A lower bound worked in full for silirene (C₂H₄Si) with Si–H at 1.8 Å, (4e, 4o)

The model geometry is C2v, with these bond lengths in Å: C1–C2 1.34; each Si–C 1.82; C1–H1, C2–H2 1.09; Si–H3, Si–H4 1.49. Angles: H3–Si–C1 122°, H1–C1–Si 155°. Dihedrals: C2–Si–C1–H1 180°, H3–Si–C1–C2 about 104°. From there Si–H3 and Si–H4 are set to 1.8 Å, the pieces moving rigidly. H is the Coulomb Hamiltonian of 4 electrons in the 4 natural orbitals of a ¹A₁ CASSCF/cc-pVDZ solution, with 13 inner orbitals (7 a₁, 4 b₁, 2 b₂) kept full.

Orbitals (C2v labels; main atomic weights):
1 (a₁): σ(Si–H); H3/H4 1s 45%, Si 3s 29%
2 (b₂): σ(Si–H); H3/H4 1s 64%, Si 3p 32%
3 (a₁): σ*(Si–H); H3/H4 1s 54%, Si 3s 30%
4 (b₂): σ*(Si–H); Si 3p 50%, H3/H4 1s 34%, non-valence 11%

With E_pq = Σ_σ a†_pσ a_qσ, and leaving out the constant energy of the nuclei and inner orbitals, H = Σ h_pq E_pq + ½ Σ (pq|rs)(E_pq E_rs − δ_qr E_ps). The integrals below, rounded to whole millihartrees (mEh), define this finite model, whose lower bounds say nothing about the continuum. Those not related to them by permutation symmetry are zero.
h₁₁ = −1526, h₂₂ = −1396, h₃₃ = −1106, h₄₄ = −877, h₁₃ = 40, h₂₄ = 7
(11|11) = 390, (22|22) = 379, (33|33) = 411, (44|44) = 403, (11|22) = 371, (11|33) = 386, (11|44) = 377, (22|33) = 380, (22|44) = 375, (33|44) = 393
(12|12) = 139, (13|13) = 83, (14|14) = 49, (23|23) = 91, (24|24) = 76, (34|34) = 135
(11|13) = −14, (11|24) = −1, (12|14) = −19, (12|23) = 84, (12|34) = −128, (13|22) = 29, (13|24) = −71, (13|33) = 14, (13|44) = 3, (14|23) = −54, (14|34) = 29, (22|24) = −30, (23|34) = −90, (24|33) = −34, (24|44) = −6

Enclose its lowest singlet energy E by a trial state and a certificate short enough to check.

Energy bounds are rounded outwards (lower ones down, upper ones up), and floors on eigenvalues and the certificate's constant are rounded down. Gaps come from the printed energies.

The determinant Φ with occupations |2200⟩ has E₀ = 2h₁₁ + 2h₂₂ + (11|11) + (22|22) + 4(11|22) − 2(12|12) = −3869. These orthogonal functions have its spin:
E₃₂²Φ/2, with coupling to Φ (23|23) = 91, lies −2h₂₂ + 2h₃₃ − (22|22) + (33|33) − 4(11|22) + 4(11|33) + 2(12|12) − 2(13|13) = 784 above it
E₃₁E₄₂Φ, with squared norm 4 and coupling to Φ 4(13|24) − 2(14|23) = −176
E₃₁²Φ/2, with coupling to Φ (13|13) = 83
E₄₂²Φ/2, with coupling to Φ (24|24) = 76
E₄₁²Φ/2, with coupling to Φ (14|14) = 49
On Φ and these, H − E₀ has the lower triangle [0; 91, 784; −176, 364, 4792; 83, 139, −28, 993; 76, 135, −28, 0, 1266; 49, 0, 364, 135, 139, 1453]. The coefficients 1, −0.12, 0.05, −0.06, −0.04, −0.04 give E ≤ −3869 − 29.3588/1.0312 ≤ −3897.47. Full CI, which is numerically exact, gives E ≤ −3910.561, so the correlation energy E₀ − E is 41.561 mEh.

On 4 electrons, H is a sum over pairs of K = (h + h′)/3 + v, where h and h′ act on the pair's two electrons and v is their repulsion. A singlet has on average 3 singlet and 3 triplet pairs. Each costs at least K's lowest eigenvalue for its spin (the D condition). The normalized pair 11 has 2×(−1526)/3 + 390 = −627.3, and 12 has (−1526 − 1396)/3 + 371 ± 139. Here are K's blocks, as rounded lower triangles, each with a floor on its eigenvalues that was proved by exact elimination.
Singlet 11, 13, 22, 24, 33, 44: [−627.3; −0.9, −408.3; 139.0, 118.8, −551.7; −26.9, −182.0, −39.1, −306.7; 83.0, 38.7, 91.0, −127.3, −326.3; 49.0, 41.0, 76.0, −5.2, 135.0, −181.7] ≥ −754.1
Singlet 12, 14, 23, 34: [−464.0; −17.7, −375.0; 126.3, −199.0, −363.0; −125.0, 45.3, −121.7, −133.0] ≥ −613.4
Triplet 12, 14, 23, 34: [−742.0; 20.3, −473.0; 41.7, −57.0, −545.0; −17.0, −12.7, −58.3, −403.0] ≥ −754.2
Triplet 13, 24: [−574.3; −74.0, −458.7] ≥ −610.5
So E ≥ −3×754.1 − 3×754.2 = −4524.9, a gap of 1478% of the correlation energy.

Holes give the Q condition. The full shell has the Fock elements F₁₁ = −1526 + 390 + 2×371 − 139 + 2×386 − 83 + 2×377 − 49 = 861, F₂₂ = −1396 + 379 + 2×371 − 139 + 2×380 − 91 + 2×375 − 76 = 929, F₃₃ = −1106 + 411 + 2×386 − 83 + 2×380 − 91 + 2×393 − 135 = 1314, F₄₄ = −877 + 403 + 2×377 − 49 + 2×375 − 76 + 2×393 − 135 = 1556, F₁₃ = −9 and F₂₄ = 10, and the energy tr(h + F) = −245. Its 4 holes have −F for h and the same repulsion, and form 3 singlet and 3 triplet pairs.
Singlet 11, 13, 22, 24, 33, 44: [−184.0; −15.6, −256.0; 139.0, 118.8, −240.3; −26.9, −182.0, −47.1, −377.3; 83.0, 24.0, 91.0, −127.3, −465.0; 49.0, 41.0, 76.0, −13.2, 135.0, −634.3] ≥ −724.7
Singlet 12, 14, 23, 34: [−86.7; −23.3, −379.7; 116.0, −199.0, −276.7; −125.0, 35.0, −127.3, −428.7] ≥ −559.9
Triplet 12, 14, 23, 34: [−364.7; 14.7, −477.7; 52.0, −57.0, −458.7; −17.0, −23.0, −52.7, −698.7] ≥ −715.0
Triplet 13, 24: [−422.0; −74.0, −529.3] ≥ −567.1
So E ≥ −245 − 3×724.7 − 3×715.0 = −4564.1, a gap of 1572%.

Subtracting squares first does better. Let γ_pq = ⟨E_pq⟩ and Γ_pq,rs = Σ_στ ⟨a†_pσ a†_qτ a_sτ a_rσ⟩ = Γ_qp,sr = Γ_rs,pq in a real state, so that ⟨H⟩ = Σ h_pq γ_pq + ½ Σ (pr|qs) Γ_pq,rs. ‖B‖² is ⟨B†B⟩ summed over any spin components, P†_pq = a†_p↑a†_q↓ + a†_q↑a†_p↓ (one term if p = q), and T†_pq creates a normalized triplet pair.
s₁ = ‖P†₁₂ + 0.72P†₂₃ − 0.18P†₁₄ − 0.14P†₃₄‖² = 3.1408 − 1.0324γ₁₁ − 1.5184γ₂₂ − 0.538γ₃₃ − 0.052γ₄₄ − 1.4904γ₁₃ + 0.5616γ₂₄ + Γ₁₂,₁₂ + Γ₁₂,₂₁ + 0.0324Γ₁₄,₁₄ + 0.0324Γ₁₄,₄₁ + 0.5184Γ₂₃,₂₃ + 0.5184Γ₂₃,₃₂ + 0.0196Γ₃₄,₃₄ + 0.0196Γ₃₄,₄₃ − 0.36Γ₁₂,₁₄ + 1.44Γ₁₂,₂₃ + 1.44Γ₁₂,₃₂ − 0.28Γ₁₂,₃₄ − 0.36Γ₁₂,₄₁ − 0.28Γ₁₂,₄₃ − 0.2592Γ₁₄,₂₃ − 0.2592Γ₁₄,₃₂ + 0.0504Γ₁₄,₃₄ + 0.0504Γ₁₄,₄₃ − 0.2016Γ₂₃,₃₄ − 0.2016Γ₂₃,₄₃
s₂ = ‖P†₁₁ + 0.99P†₂₂ + 0.21P†₃₃ + 0.13P†₄₄‖² = 2.0411 − γ₁₁ − 0.9801γ₂₂ − 0.0441γ₃₃ − 0.0169γ₄₄ + 0.5Γ₁₁,₁₁ + 0.49005Γ₂₂,₂₂ + 0.02205Γ₃₃,₃₃ + 0.00845Γ₄₄,₄₄ + 0.99Γ₁₁,₂₂ + 0.21Γ₁₁,₃₃ + 0.13Γ₁₁,₄₄ + 0.2079Γ₂₂,₃₃ + 0.1287Γ₂₂,₄₄ + 0.0273Γ₃₃,₄₄
s₃ = ‖T†₁₃ − 0.5T†₂₄‖² = 3.75 − 1.5γ₁₁ − 0.375γ₂₂ − 1.5γ₃₃ − 0.375γ₄₄ + 0.5Γ₁₃,₁₃ − 0.5Γ₁₃,₃₁ + 0.125Γ₂₄,₂₄ − 0.125Γ₂₄,₄₂ − 0.5Γ₁₃,₂₄ + 0.5Γ₁₃,₄₂
s₄ = ‖P†₁₃ + 0.95P†₂₂ − 0.49P†₂₄ + 0.11P†₃₃‖² = 3.3948 − γ₁₁ − 1.1426γ₂₂ − 1.0121γ₃₃ − 0.2401γ₄₄ − 0.22γ₁₃ + 0.931γ₂₄ + Γ₁₃,₁₃ + Γ₁₃,₃₁ + 0.45125Γ₂₂,₂₂ + 0.2401Γ₂₄,₂₄ + 0.2401Γ₂₄,₄₂ + 0.00605Γ₃₃,₃₃ + 1.9Γ₁₃,₂₂ − 0.98Γ₁₃,₂₄ + 0.22Γ₁₃,₃₃ − 0.98Γ₁₃,₄₂ − 0.931Γ₂₂,₂₄ + 0.1045Γ₂₂,₃₃ − 0.1078Γ₂₄,₃₃
s₅ = ‖P†₂₃ − 0.79P†₁₂ − 0.46P†₁₄ + 0.09P†₃₄‖² = 3.6876 − 0.8357γ₁₁ − 1.6241γ₂₂ − 1.0081γ₃₃ − 0.2197γ₄₄ + 1.6628γ₁₃ − 0.9068γ₂₄ + 0.6241Γ₁₂,₁₂ + 0.6241Γ₁₂,₂₁ + 0.2116Γ₁₄,₁₄ + 0.2116Γ₁₄,₄₁ + Γ₂₃,₂₃ + Γ₂₃,₃₂ + 0.0081Γ₃₄,₃₄ + 0.0081Γ₃₄,₄₃ + 0.7268Γ₁₂,₁₄ − 1.58Γ₁₂,₂₃ − 1.58Γ₁₂,₃₂ − 0.1422Γ₁₂,₃₄ + 0.7268Γ₁₂,₄₁ − 0.1422Γ₁₂,₄₃ − 0.92Γ₁₄,₂₃ − 0.92Γ₁₄,₃₂ − 0.0828Γ₁₄,₃₄ − 0.0828Γ₁₄,₄₃ + 0.18Γ₂₃,₃₄ + 0.18Γ₂₃,₄₃
s₆ = ‖P†₁₁ + 0.9P†₁₃ − 0.27P†₂₄ + 0.08P†₃₃‖² = 2.7722 − 1.81γ₁₁ − 0.0729γ₂₂ − 0.8164γ₃₃ − 0.0729γ₄₄ − 1.944γ₁₃ + 0.5Γ₁₁,₁₁ + 0.81Γ₁₃,₁₃ + 0.81Γ₁₃,₃₁ + 0.0729Γ₂₄,₂₄ + 0.0729Γ₂₄,₄₂ + 0.0032Γ₃₃,₃₃ + 1.8Γ₁₁,₁₃ − 0.54Γ₁₁,₂₄ + 0.08Γ₁₁,₃₃ − 0.486Γ₁₃,₂₄ + 0.144Γ₁₃,₃₃ − 0.486Γ₁₃,₄₂ − 0.0432Γ₂₄,₃₃
s₇ = ‖E₂₄ − 0.56E₁₃ − 0.15E₃₁ + 0.13E₄₂‖² = 0.0225γ₁₁ + 0.0169γ₂₂ + 0.3136γ₃₃ + γ₄₄ + 0.3361Γ₁₃,₃₁ + 1.0169Γ₂₄,₄₂ + 0.168Γ₁₁,₃₃ − 0.4456Γ₁₂,₃₄ − 1.159Γ₁₄,₃₂ + 0.26Γ₂₂,₄₄
s₈ = ‖E₁₄ − 0.81E₂₃ − 0.13E₃₂ + 0.08E₄₁‖² = 0.0064γ₁₁ + 0.0169γ₂₂ + 0.6561γ₃₃ + γ₄₄ + 1.0064Γ₁₄,₄₁ + 0.673Γ₂₃,₃₂ + 0.16Γ₁₁,₄₄ − 0.3896Γ₁₂,₄₃ − 1.6408Γ₁₃,₄₂ + 0.2106Γ₂₂,₃₃
s₉ = ‖E₂₃ + 0.82E₁₄ + 0.1E₃₂ + 0.02E₄₁‖² = 0.0004γ₁₁ + 0.01γ₂₂ + γ₃₃ + 0.6724γ₄₄ + 0.6728Γ₁₄,₄₁ + 1.01Γ₂₃,₃₂ + 0.0328Γ₁₁,₄₄ + 0.204Γ₁₂,₄₃ + 1.644Γ₁₃,₄₂ + 0.2Γ₂₂,₃₃

In ⟨H⟩ − 138.2s₁ − 135.4s₂ − 86.5s₃ − 79s₄ − 29.7s₅ − 37s₆ − 127s₇ − 66s₈ − 9s₉, these coefficients change:
constant: −3.1408×138.2 − 2.0411×135.4 − 3.75×86.5 − 3.3948×79 − 3.6876×29.7 − 2.7722×37 ≥ −1515.09
γ₁₁: −1526 + 1.0324×138.2 + 135.4 + 1.5×86.5 + 79 + 0.8357×29.7 + 1.81×37 − 0.0225×127 − 0.0064×66 − 0.0004×9 ≈ −950.67
γ₂₂: −1396 + 1.5184×138.2 + 0.9801×135.4 + 0.375×86.5 + 1.1426×79 + 1.6241×29.7 + 0.0729×37 − 0.0169×127 − 0.0169×66 − 0.01×9 ≈ −883.17
γ₃₃: −1106 + 0.538×138.2 + 0.0441×135.4 + 1.5×86.5 + 1.0121×79 + 1.0081×29.7 + 0.8164×37 − 0.3136×127 − 0.6561×66 − 9 ≈ −847.95
γ₄₄: −877 + 0.052×138.2 + 0.0169×135.4 + 0.375×86.5 + 0.2401×79 + 0.2197×29.7 + 0.0729×37 − 127 − 66 − 0.6724×9 ≈ −1005.95
γ₁₃: 80 + 1.4904×138.2 + 0.22×79 − 1.6628×29.7 + 1.944×37 ≈ 325.9
γ₂₄: 14 − 0.5616×138.2 − 0.931×79 + 0.9068×29.7 ≈ −110.23
Γ₁₁,₁₁: 195 − 0.5×135.4 − 0.5×37 = 108.8
Γ₁₂,₁₂: 371 − 138.2 − 0.6241×29.7 ≈ 214.26
Γ₁₂,₂₁: 139 − 138.2 − 0.6241×29.7 ≈ −17.74
Γ₁₃,₁₃: 386 − 0.5×86.5 − 79 − 0.81×37 = 233.78
Γ₁₃,₃₁: 83 + 0.5×86.5 − 79 − 0.81×37 − 0.3361×127 ≈ −25.4
Γ₁₄,₁₄: 377 − 0.0324×138.2 − 0.2116×29.7 ≈ 366.24
Γ₁₄,₄₁: 49 − 0.0324×138.2 − 0.2116×29.7 − 1.0064×66 − 0.6728×9 ≈ −34.24
Γ₂₂,₂₂: 189.5 − 0.49005×135.4 − 0.45125×79 ≈ 87.5
Γ₂₃,₂₃: 380 − 0.5184×138.2 − 29.7 ≈ 278.66
Γ₂₃,₃₂: 91 − 0.5184×138.2 − 29.7 − 0.673×66 − 1.01×9 ≈ −63.85
Γ₂₄,₂₄: 375 − 0.125×86.5 − 0.2401×79 − 0.0729×37 ≈ 342.52
Γ₂₄,₄₂: 76 + 0.125×86.5 − 0.2401×79 − 0.0729×37 − 1.0169×127 ≈ −64
Γ₃₃,₃₃: 205.5 − 0.02205×135.4 − 0.00605×79 − 0.0032×37 ≈ 201.92
Γ₃₄,₃₄: 393 − 0.0196×138.2 − 0.0081×29.7 ≈ 390.05
Γ₃₄,₄₃: 135 − 0.0196×138.2 − 0.0081×29.7 ≈ 132.05
Γ₄₄,₄₄: 201.5 − 0.00845×135.4 ≈ 200.36
Γ₁₁,₁₃: −28 − 1.8×37 = −94.6
Γ₁₁,₂₂: 139 − 0.99×135.4 ≈ 4.95
Γ₁₁,₂₄: −38 + 0.54×37 = −18.02
Γ₁₁,₃₃: 83 − 0.21×135.4 − 0.08×37 − 0.168×127 = 30.27
Γ₁₁,₄₄: 49 − 0.13×135.4 − 0.16×66 − 0.0328×9 ≈ 20.54
Γ₁₂,₁₄: −2 + 0.36×138.2 − 0.7268×29.7 ≈ 26.17
Γ₁₂,₂₃: 168 − 1.44×138.2 + 1.58×29.7 ≈ 15.92
Γ₁₂,₃₂: 58 − 1.44×138.2 + 1.58×29.7 ≈ −94.08
Γ₁₂,₃₄: −142 + 0.28×138.2 + 0.1422×29.7 + 0.4456×127 ≈ −42.49
Γ₁₂,₄₁: −38 + 0.36×138.2 − 0.7268×29.7 ≈ −9.83
Γ₁₂,₄₃: −108 + 0.28×138.2 + 0.1422×29.7 + 0.3896×66 − 0.204×9 ≈ −41.2
Γ₁₃,₂₂: 168 − 1.9×79 = 17.9
Γ₁₃,₂₄: −256 + 0.5×86.5 + 0.98×79 + 0.486×37 ≈ −117.35
Γ₁₃,₃₃: 28 − 0.22×79 − 0.144×37 ≈ 5.29
Γ₁₃,₄₂: −108 − 0.5×86.5 + 0.98×79 + 0.486×37 + 1.6408×66 − 1.644×9 ≈ 37.65
Γ₁₄,₂₃: −256 + 0.2592×138.2 + 0.92×29.7 ≈ −192.85
Γ₁₄,₃₂: −142 + 0.2592×138.2 + 0.92×29.7 + 1.159×127 ≈ 68.34
Γ₁₄,₃₄: 6 − 0.0504×138.2 + 0.0828×29.7 ≈ 1.49
Γ₁₄,₄₃: 58 − 0.0504×138.2 + 0.0828×29.7 ≈ 53.49
Γ₂₂,₂₄: −60 + 0.931×79 ≈ 13.55
Γ₂₂,₃₃: 91 − 0.2079×135.4 − 0.1045×79 − 0.2106×66 − 0.2×9 ≈ 38.9
Γ₂₂,₄₄: 76 − 0.1287×135.4 − 0.26×127 ≈ 25.55
Γ₂₃,₃₄: −180 + 0.2016×138.2 − 0.18×29.7 ≈ −157.48
Γ₂₃,₄₃: −68 + 0.2016×138.2 − 0.18×29.7 ≈ −45.48
Γ₂₄,₃₃: −180 + 0.1078×79 + 0.0432×37 ≈ −169.89
Γ₃₃,₄₄: 135 − 0.0273×135.4 ≈ 131.3
Sharing each, unrounded, among its equal moments gives new integrals, and a new K.
Singlet 11, 13, 22, 24, 33, 44: [−416.18; 9.92, −391.16; 4.95, 12.66, −413.78; −12.74, −39.85, −16.40, −351.18; 30.27, 80.56, 38.90, −120.13, −161.47; 20.54, 41.01, 25.55, −34.47, 131.30, −269.92] ≥ −420.14
Singlet 12, 14, 23, 34: [−414.75; −10.21, −320.21; 15.23, −62.26, −362.23; −41.85, 81.81, −119.86, −95.87] ≥ −420.17
Triplet 12, 14, 23, 34: [−379.28; −0.37, −251.73; 0.68, −130.60, −234.53; −0.64, 28.32, −37.63, −359.97] ≥ −379.31
Triplet 13, 24: [−340.36; −77.50, −223.18] ≥ −378.93
So E ≥ −1515.09 − 3×420.17 − 3×379.31 = −3913.53, a gap of 7.1%, and with the short trial state −3913.53 ≤ E ≤ −3897.47.

What each square buys, with the weights optimized afresh each time:
square | E ≥ with those up to it | E ≥ with all but it
s₁ | −4218 | −4206
s₂ | −4077.0 | −4170
s₃ | −3993.1 | −3974.9
s₄ | −3961.1 | −3981.3
s₅ | −3941.3 | −3947.3
s₆ | −3932.1 | −3936.1
s₇ | −3919.1 | −3932.1
s₈ | −3913.7 | −3919.1
s₉ | −3913.2 | −3913.7

A semidefinite program over all squares of aa, a†a† and a†a (DQG) certifies −3910.908 (a gap of 0.83%, in 0.03 s). Adding T1 and T2′, the sums of two squares of cubic operators whose three-electron terms cancel, gives −3910.562 (exact but for rounding).